A particle in a dodecomino with two partitions

A B · ·
C D · ·
E F G H
I J K L

A to L are unit squares. Walls of zero thickness stand between C and D and between F and G. Bound the lowest eigenvalue λ of the continuum −∇² in the lettered region, with ψ = 0 on its walls. How much does λ rise when one square is removed?

Bounds, including those on each rise, are rounded outwards (lower ones down, upper ones up). Gaps and rises come from the printed bounds.

Enlarging the region lowers λ, so the enclosing 4×4 box gives λ ≥ π²(1/16 + 1/16) ≥ 1.233. Rounding it into a disc of the same area 12 also lowers it (Faber–Krahn), so λ ≥ 2.4048²π/12 ≥ 1.514. Along a wall-to-wall chord of length ℓ, the kinetic energy is at least π²/ℓ² per unit probability. Summed over the axis-parallel chords through a point, 1/ℓ² is 1/16 + 1/16 = 1/8 in I and J; 1/16 + 1/4 = 5/16 in A, B, E, F, K and L; 1/4 + 1/4 = 1/2 in G and H; 1/16 + 1 = 17/16 in C and D. So λ ≥ π²/8 ≥ 1.233.

The inscribed 2×2 rectangle EFIJ gives λ ≤ π²/2 ≤ 4.935. A better trial state mixes the normalized ground states of four rectangles, each extended by zero: u₁ on EFIJ (2×2, level 4.935), u₂ on ACEI (1×4, level 10.49), u₃ on BDFJ (1×4, level 10.49) and u₄ on IJKL (4×1, level 10.49). Where they overlap, (∫uᵢuⱼ, ∫∇uᵢ·∇uⱼ) is (0.360, 1.12) for u₁u₂, u₁u₃ and u₁u₄; (0.0576, 0.0712) for u₂u₄; (0.139, 0.172) for u₃u₄. These are rounded to the safe side, and ψ = 10u₁ + u₂ + u₃ + u₄ has ∫ψ² ≥ 124.9932 and ∫|∇ψ|² ≤ 592.6564, so λ ≤ 4.742.

Hersch's method gives each shared edge its own number p, and adds p∫ψ² over that edge to the energy on one side and −p∫ψ² on the other, which changes nothing in total. Each square then separates into intervals with these Robin coefficients at their ends (∞ at walls), and λ is at least the lowest square's level. The table gives each interval's two coefficients and its ground state, with rounded constants and coordinates measured within the square, and adds up the exact levels, each rounded down.

square | x ends: ground state | y ends: ground state | level ≥
A | (∞, 0): sin(πx/2) | (−0.5, ∞): sin(1.17(1−y)) | 2.46 + 1.35 = 3.81
B | (0, ∞): cos(πx/2) | (−0.5, ∞): sin(1.17(1−y)) | 2.46 + 1.35 = 3.81
C | (∞, ∞): sin(πx) | (−2.4, 0.5): cosh(2.42(1−y) + 0.21) | 9.86 − 5.88 = 3.98
D | (∞, ∞): sin(πx) | (−2.4, 0.5): cosh(2.42(1−y) + 0.21) | 9.86 − 5.88 = 3.98
E | (∞, −0.3): sin(1.35x) | (0.4, 2.4): sin(1.35(1−y) + 0.51) | 1.82 + 1.81 = 3.63
F | (0.3, ∞): sin(1.74(1−x)) | (−0.3, 2.4): sin(0.891(1−y) + 0.36) | 3.03 + 0.79 = 3.82
G | (∞, 0.6): sin(1.88x) | (−0.9, ∞): sin(0.542(1−y)) | 3.53 + 0.29 = 3.82
H | (−0.6, ∞): sin(1.05(1−x)) | (0.1, ∞): sin(1.63(1−y)) | 1.10 + 2.66 = 3.76
I | (∞, −0.2): sin(1.43x) | (∞, −0.4): sin(1.26y) | 2.05 + 1.59 = 3.64
J | (0.2, 0.5): cos(0.802x − 0.24) | (∞, 0.3): sin(1.74y) | 0.64 + 3.03 = 3.67
K | (−0.5, 0.4): cosh(0.557(1−x) + 0.90) | (∞, 0.9): sin(1.99y) | −0.32 + 3.97 = 3.65
L | (−0.4, ∞): sin(1.26(1−x)) | (∞, −0.1): sin(1.50y) | 1.59 + 2.26 = 3.85

Hence λ ≥ 3.63, set by E. Subdividing tightens this. Each row below uses the optimal p on its grid for the lower bound, and Rayleigh–Ritz with piecewise biquadratic functions for the upper one. Graded parts grow as 1:3:5:… from both ends.

parts per side | numbers p | functions | lower | upper | gap/upper | time
1 | 14 | 28 | 3.72 | 4.32 | 14% | 5 ms
2 equal | 76 | 152 | 3.86 | 4.22 | 8.5% | 10 ms
4 equal | 344 | 688 | 3.98 | 4.18 | 4.8% | 30 ms
8 equal | 1456 | 2912 | 4.052 | 4.152 | 2.4% | 0.1 s
8 graded | 1456 | 2912 | 4.095 | 4.137 | 1.0% | 0.1 s
16 graded | 5984 | 11968 | 4.119 | 4.133 | 0.34% | 0.6 s

The certificate's 3.63 closes 81% of the gap between Faber–Krahn's 1.514 and the upper bound 4.133.

Removing a square can only raise λ. The same method encloses the new level, here for seven of the squares, favouring the well-occupied ones, beside the (uncertified) probability that each held before. Rises are measured from [4.119, 4.133].

removed | probability | lower | upper | rise
C | 0.8% | 4.286 | 4.304 | 3.7% to 4.5%
E | 21% | 4.623 | 4.635 | 11% to 13%
F | 24% | 4.694 | 4.699 | 13% to 15%
G | 3.4% | 4.227 | 4.244 | 2.2% to 3.1%
H | 2.3% | 4.181 | 4.201 | 1.1% to 2.0%
I | 15% | 4.632 | 4.643 | 12% to 13%
J, which cuts off GHKL | 23% | 4.934 | 4.935 | 19% to 20%